Bounds on ground-state correlations in the spinless t–V model on a chain with triangles, pentagons and five sites per cell at n = 4/5

Spinless fermions move on an infinite one-dimensional lattice with sites A, B, C, D and E in each cell. Each cell's bonds, with the far end's cell offset in brackets, are of four types:
  α: A–C, A–D, B–C, B–D
  β: C–D
  γ: D–E, C–E(1)
  δ: D–C(1)
Coordination numbers are 2 for A, B and E, and 5 for C and D.

  H = Σ_bonds [−t T_ij + V n_i n_j],

with T_ij = c†_i c_j + h.c. and n_i = c†_i c_i. Here t = 1 and V = 3. There are n = 4/5 fermions per site, or 4 per cell, and e is the ground-state energy per site. What can be proved about ⟨n(D0) n(C1)⟩ and ⟨T(A0,C0)⟩ and about other local means, in any ground state averaged over the translations and point symmetries of H? Sites are named by position, so B1 is site B of cell 1.

Bounds and proved ranges are rounded outwards (lower ends down, upper ends up), and a tiny safety margin can shift even round values. Percentages and ratios come from the printed numbers.

The state's expectation values (moments) have the given density, and obey four more kinds of constraint. Minimizing and maximizing a mean over all symmetric moments that do so is a semidefinite program, whose dual certifies the range.

Positivity: ⟨O†O⟩ ≥ 0 for every O on one bond, and for all linear combinations of the following. Operators are taken from windows: those of radius 0 to 4, counted in bonds, around the site C0 hold 1, 6, 13, 19 and 27 sites. The largest supplies c_i. That of radius 2 supplies n_i; c†_i c_j; c_i c_j; ñ_i c_j. Here a pair i, j is a bond; ñ_i = n_i − ½. Adjoints are included. Positivity is also imposed for all O on the sites A0 B0 C0 D0 C1 E1. These involve 740 moments and give e ≥ 1.6108.

Energy: a ground state lies below every trial state. Uncorrelated sites, filled at random, have energy 3.072. A Hartree–Fock state (densities that differ by up to 0.71 on equivalent sites) gives e ≤ 1.6431. Matrix-product states of bond dimension 16 and 40 give e ≤ 1.6362 and 1.6360. So the moments' energy is held below 1.6360.

Stationarity: ⟨[H, O]⟩ = 0 for every number-conserving O. A search among O of low degree gave 23 independent equations with no new moments, raising the bound to 1.6114. Examples follow.
O = c†_i c_j − h.c., with i = E1, j = D1, gives after merging equivalent terms
  −2⟨n(C1)⟩ + 2⟨n(E1)⟩ + 2⟨T(A1,E1)⟩ + ⟨T(C1,E1)⟩ + ⟨T(E1,C2)⟩ − ⟨T(C0,D1)⟩ − 6⟨n(A1) T(D1,E1)⟩ − 3⟨n(C1) T(D1,E1)⟩ − 3⟨n(C2) T(D1,E1)⟩ + 3⟨n(C0) T(D1,E1)⟩ = 0.
From the best trial state's unrounded means these terms are about −1.02362, 1.97842, −0.01346, −0.03465, −0.06293, 0.07047, −0.63006, −0.23862, −0.27747 and 0.23211, with sum 0.00019. Without stationarity, the moments found at the lowest and highest ⟨n(D0) n(C1)⟩ make it 0.46 and −0.29.
O = c†_i c_j − h.c., with i = C1, j = A1, gives after merging equivalent terms
  −2⟨n(A1)⟩ + 2⟨n(C1)⟩ − ⟨T(A1,B1)⟩ − ⟨T(A1,C1)⟩ + ⟨T(C1,D1)⟩ − ⟨T(A1,E2)⟩ − ⟨T(D0,A1)⟩ + 3⟨n(A1) T(B1,C1)⟩ + 3⟨n(E2) T(A1,C1)⟩ + 3⟨n(D0) T(A1,C1)⟩ = 0.
From the best trial state's unrounded means these terms are about −1.99, 1.02, 0.01, −0.06, 0.35, 0.01, 0.06, 0.19, 0.19 and 0.22, which cancel to two decimals. Without stationarity, the moments found at the lowest and highest ⟨n(D0) n(C1)⟩ make it −0.36 and 0.11.
O = n_k c†_i c_j − h.c., with i = C1, j = A1, k = B1, gives after merging equivalent terms
  −2⟨n(A1) n(B1)⟩ + 2⟨n(A1) n(C1)⟩ + 2⟨n(A1) T(B1,C1)⟩ − ⟨n(C1) T(A1,B1)⟩ + ⟨n(A1) T(C1,D1)⟩ − ⟨n(A1) T(B1,E2)⟩ − ⟨n(A1) T(D0,B1)⟩ − 0.5⟨T(A1,B1) T(C1,D1)⟩ + 3⟨n(A1) n(E2) T(B1,C1)⟩ + 3⟨n(D0) n(A1) T(B1,C1)⟩ = 0.
From the best trial state's unrounded means these terms are about −1.974, 1.013, 0.127, 0.011, 0.346, 0.007, 0.063, 0.002, 0.189 and 0.216, which cancel to three decimals. Without stationarity, the moments found at the lowest and highest ⟨n(D0) n(C1)⟩ make it −0.36 and 0.11.

Stability: the state is a ground state of H − μN for some chemical potential μ, so ⟨O†[H − μN, O]⟩ ≥ 0. This is imposed for linear combinations of one-site operators from the window of radius 2. Since μ is unknown, they have to conserve N. For Hermitian O it is the sum rule ⟨[O, [H, O]]⟩ ≥ 0:
  O = n(D0) gives 2⟨T(A0,D0)⟩ + ⟨T(C0,D0)⟩ + ⟨T(D0,E0)⟩ + ⟨T(D0,C1)⟩ ≥ 0.

The table has the proved ranges as constraints are added, and then as some are weakened again.
constraints | ⟨n(D0) n(C1)⟩ | ⟨T(A0,C0)⟩ | seconds
single bonds and energy | 0.000 to 0.411 | −0.210 to 0.448 | 0.1
positivity and energy | 0.016 to 0.151 | −0.007 to 0.127 | 4
+ stationarity | 0.032 to 0.138 | 0.021 to 0.090 | 4
+ stability | 0.032 to 0.138 | 0.021 to 0.090 | 4
all four, with the mean-field ceiling 1.6431 | 0.031 to 0.154 | 0.018 to 0.095 | 4
no energy ceiling | 0.028 to 1.000 | −0.001 to 0.199 | 3
no energy ceiling and no stability | 0.028 to 1.000 | −0.239 to 0.252 | 3
For ⟨n(D0) n(C1)⟩, stationarity narrows the range by 21%. With no ceiling it is 9.2 times as wide. For ⟨T(A0,C0)⟩, stationarity narrows the range by 49%. With no ceiling it is 2.9 times as wide, and there stability cuts 59% of the range.

With all constraints, the proved ranges are these, beside uncertified values.
mean | bonds apart | proved range | best trial state | mean field
⟨n(C0)⟩ | 0 | 0.508 to 0.521 | 0.512 | 0.512
⟨n(E0)⟩ | 0 | 0.970 to 0.994 | 0.989 | 0.989
⟨n(A0)⟩ | 0 | 0.987 to 0.999 | 0.994 | 0.994
⟨T(A0,C0)⟩ | 1 | 0.021 to 0.090 | 0.063 | 0.060
⟨T(C0,D0)⟩ | 1 | 0.132 to 0.726 | 0.348 | 0.382
⟨T(D0,C1)⟩ | 1 | 0.293 to 0.846 | 0.665 | 0.525
⟨T(D0,E0)⟩ | 1 | 0.072 to 0.147 | 0.105 | 0.106
⟨T(A0,B0)⟩ | 2 | −0.026 to 0.006 | −0.013 | −0.012
⟨n(D0) n(C1)⟩ | 1 | 0.032 to 0.138 | 0.061 | 0.066
⟨n(C0) n(D0)⟩ | 1 | 0.042 to 0.181 | 0.128 | 0.098
⟨n(D0) n(E0)⟩ | 1 | 0.489 to 0.509 | 0.502 | 0.502
⟨n(A0) n(C0)⟩ | 1 | 0.504 to 0.516 | 0.506 | 0.506
⟨n(C0) n(E0)⟩ | 2 | 0.495 to 0.515 | 0.506 | 0.506
⟨n(C0) n(C1)⟩ | 2 | 0.288 to 0.458 | 0.363 | 0.387
⟨n(A0) n(C1)⟩ | 2 | 0.505 to 0.518 | 0.508 | 0.508
⟨n(A0) n(B0)⟩ | 2 | 0.974 to 0.997 | 0.987 | 0.988

The ranges prove, for instance, ⟨n(E0)⟩ > ⟨n(C0)⟩, ⟨n(A0)⟩ > ⟨n(C0)⟩, ⟨T(C0,D0)⟩ > ⟨T(A0,C0)⟩ and ⟨T(D0,C1)⟩ > ⟨T(A0,C0)⟩. They exclude none of the mean-field values. The energy itself is known to 1.7% of the 1.4360 gained over the uncorrelated sites: 1.6114 ≤ e ≤ 1.6360.